Temple's inequality for a three-term power-law potential in three dimensions

(a) A particle in three dimensions has H = −∇² + V with V = r²/2 − r/4 − 4/r (ħ²/2m = 1). E₀ is its lowest energy. Enclose E₀ from the mean and variance of H in simple states, with a proved bound on the next level.
(b) As in (a), with V = r²/2 − r/2 − 4/r.
(c) As in (a), with V = r²/2 − r − 4/r.

Bounds are rounded outwards (lower ones down, upper ones up), and energy variances are rounded up. Gaps and percentages come from the rounded numbers as printed.

(a) The ground state has no node, so work among radial states. Here ∇²ψ = ψ″ + 2ψ′/r, with weight r².

Let E₁ be the next level in this sector. The Coulomb potential V₀ = −6/r has levels eₙ = −9/(n + 1)². Since
  r(V − V₀ − 2) = r³/2 − r²/4 − 2r + 2 = (r − 4/3)²(r/2 + 13/12) + 2/27 ≥ 0
min–max gives E₁ ≥ −9/4 + 2 = −1/4.

If E₁ ≥ ρ, then (H − E₀)(H − ρ) ≥ 0, so a state of mean energy η < ρ and variance σ² gives Temple's bounds η − σ²/(ρ − η) ≤ E₀ ≤ η. Take ρ = −1/4.

For ψ = φ = e^(−2r), (H + 4)ψ = (r²/2 − r/4)φ. Averaging over the normalized φ², ⟨rⁿ⁺¹⟩/⟨rⁿ⟩ = (n + 3)/4, so ⟨r⟩ = 3/4, ⟨r²⟩ = 3/4, ⟨r³⟩ = 15/16 and ⟨r⁴⟩ = 45/32. Then
  (ψ, (H + 4)ψ) = ⟨r²/2 − r/4⟩ = 3/8 − 3/16 = 3/16
  ‖(H + 4)ψ‖² = ⟨r⁴/4 − r³/4 + r²/16⟩ = 45/128 − 15/64 + 3/64 = 21/128
so η = −4 + 3/16 = −61/16 and σ² = 21/128 − (3/16)² = 33/256. Thus E₀ ≥ −61/16 − (33/256)/(−1/4 + 61/16) = −585/152 > −3.84869.

For ψ = (1 + r + r²/2)φ with φ = e^(−3r), (H + 4)ψ = (r⁴/4 + 3r³/8 − 9r²/4 + 7r/4)φ. Averaging over the normalized φ², ⟨rⁿ⁺¹⟩/⟨rⁿ⟩ = (n + 3)/6, so ⟨r⟩ = 1/2, ⟨r²⟩ = 1/3, ⟨r³⟩ = 5/18, ⟨r⁴⟩ = 5/18, ⟨r⁵⟩ = 35/108, ⟨r⁶⟩ = 35/81, ⟨r⁷⟩ = 35/54 and ⟨r⁸⟩ = 175/162. Then
  ‖ψ‖² = ⟨r⁴/4 + r³ + 2r² + 2r + 1⟩ = 5/72 + 5/18 + 2/3 + 1 + 1 = 217/72
  (ψ, (H + 4)ψ) = ⟨r⁶/8 + 7r⁵/16 − r⁴/2 − r³ − r²/2 + 7r/4⟩ = 35/648 + 245/1728 − 5/36 − 5/18 − 1/6 + 7/8 = 2527/5184
  ‖(H + 4)ψ‖² = ⟨r⁸/16 + 3r⁷/16 − 63r⁶/64 − 13r⁵/16 + 51r⁴/8 − 63r³/8 + 49r²/16⟩ = 175/2592 + 35/288 − 245/576 − 455/1728 + 85/48 − 35/16 + 49/48 = 271/2592
so η = −4 + (2527/5184)/(217/72) = −8567/2232 and σ² = (271/2592)/(217/72) − (361/2232)² < 0.00854. Thus E₀ ≥ −8567/2232 − 0.00854/(−1/4 + 8567/2232) > −3.84065.

So −3.84065 ≤ E₀ ≤ −3.83826, a gap of 0.054% of the kinetic energy (4.44). Numerically (uncertified) E₀ ≈ −3.839208. On the same scale the lower bounds −3.84869 and −3.84065 miss it by 0.21% and 0.032%, and the upper bounds −3.81250 and −3.83826 by 0.60% and 0.021%. By Eckart's inequality the last state has a squared overlap of at least (ρ − η)/(ρ − E₀) ≥ (8009/2232)/(−1/4 + 3.84065) ≥ 0.99933 with the true one.

(b) The Coulomb potential V₀ = −6/r has levels eₙ = −9/(n + 1)². Since
  r(V − V₀ − 13/8) = r³/2 − r²/2 − 13r/8 + 2 = (1/2)r(r − 3/2)² + (r − 11/8)² + 7/64 ≥ 0
min–max gives E₁ ≥ −9/4 + 13/8 = −5/8.

Take ρ = −5/8.

For ψ = φ = e^(−2r), (H + 4)ψ = (r²/2 − r/2)φ. Averaging over the normalized φ², ⟨rⁿ⁺¹⟩/⟨rⁿ⟩ = (n + 3)/4, so ⟨r⟩ = 3/4, ⟨r²⟩ = 3/4, ⟨r³⟩ = 15/16 and ⟨r⁴⟩ = 45/32. Then
  (ψ, (H + 4)ψ) = ⟨r²/2 − r/2⟩ = 3/8 − 3/8 = 0
  ‖(H + 4)ψ‖² = ⟨r⁴/4 − r³/2 + r²/4⟩ = 45/128 − 15/32 + 3/16 = 9/128
so η = −4 and σ² = 9/128. Thus E₀ ≥ −4 − (9/128)/(−5/8 + 4) = −193/48 > −4.0209.

So −4.0209 ≤ E₀ ≤ −4.0000, a gap of 0.49% of the kinetic energy (4.29). Numerically (uncertified) E₀ ≈ −4.01505. On the same scale the lower bound misses it by 0.14%, and the upper by 0.35%. By Eckart's inequality this state has a squared overlap of at least (ρ − η)/(ρ − E₀) ≥ (27/8)/(−5/8 + 4.0209) ≥ 0.9938 with the true one.

(c) The Coulomb potential V₀ = −6/r has levels eₙ = −9/(n + 1)². Since
  r(V − V₀ − 7/8) = r³/2 − r² − 7r/8 + 2 = (1/2)r(r − 3/2)² + (1/2)(r − 2)² ≥ 0
min–max gives E₁ ≥ −9/4 + 7/8 = −11/8.

Take ρ = −11/8.

For ψ = φ = e^(−2r), (H + 4)ψ = (r²/2 − r)φ. Averaging over the normalized φ², ⟨rⁿ⁺¹⟩/⟨rⁿ⟩ = (n + 3)/4, so ⟨r⟩ = 3/4, ⟨r²⟩ = 3/4, ⟨r³⟩ = 15/16 and ⟨r⁴⟩ = 45/32. Then
  (ψ, (H + 4)ψ) = ⟨r²/2 − r⟩ = 3/8 − 3/4 = −3/8
  ‖(H + 4)ψ‖² = ⟨r⁴/4 − r³ + r²⟩ = 45/128 − 15/16 + 3/4 = 21/128
so η = −4 − 3/8 = −35/8 and σ² = 21/128 − (3/8)² = 3/128. Thus E₀ ≥ −35/8 − (3/128)/(−11/8 + 35/8) = −561/128 > −4.3829.

So −4.3829 ≤ E₀ ≤ −4.3750, a gap of 0.20% of the kinetic energy (3.98). Numerically (uncertified) E₀ ≈ −4.37821. On the same scale the lower bound misses it by 0.12%, and the upper by 0.081%. By Eckart's inequality this state has a squared overlap of at least (ρ − η)/(ρ − E₀) ≥ 3/(−11/8 + 4.3829) ≥ 0.9973 with the true one.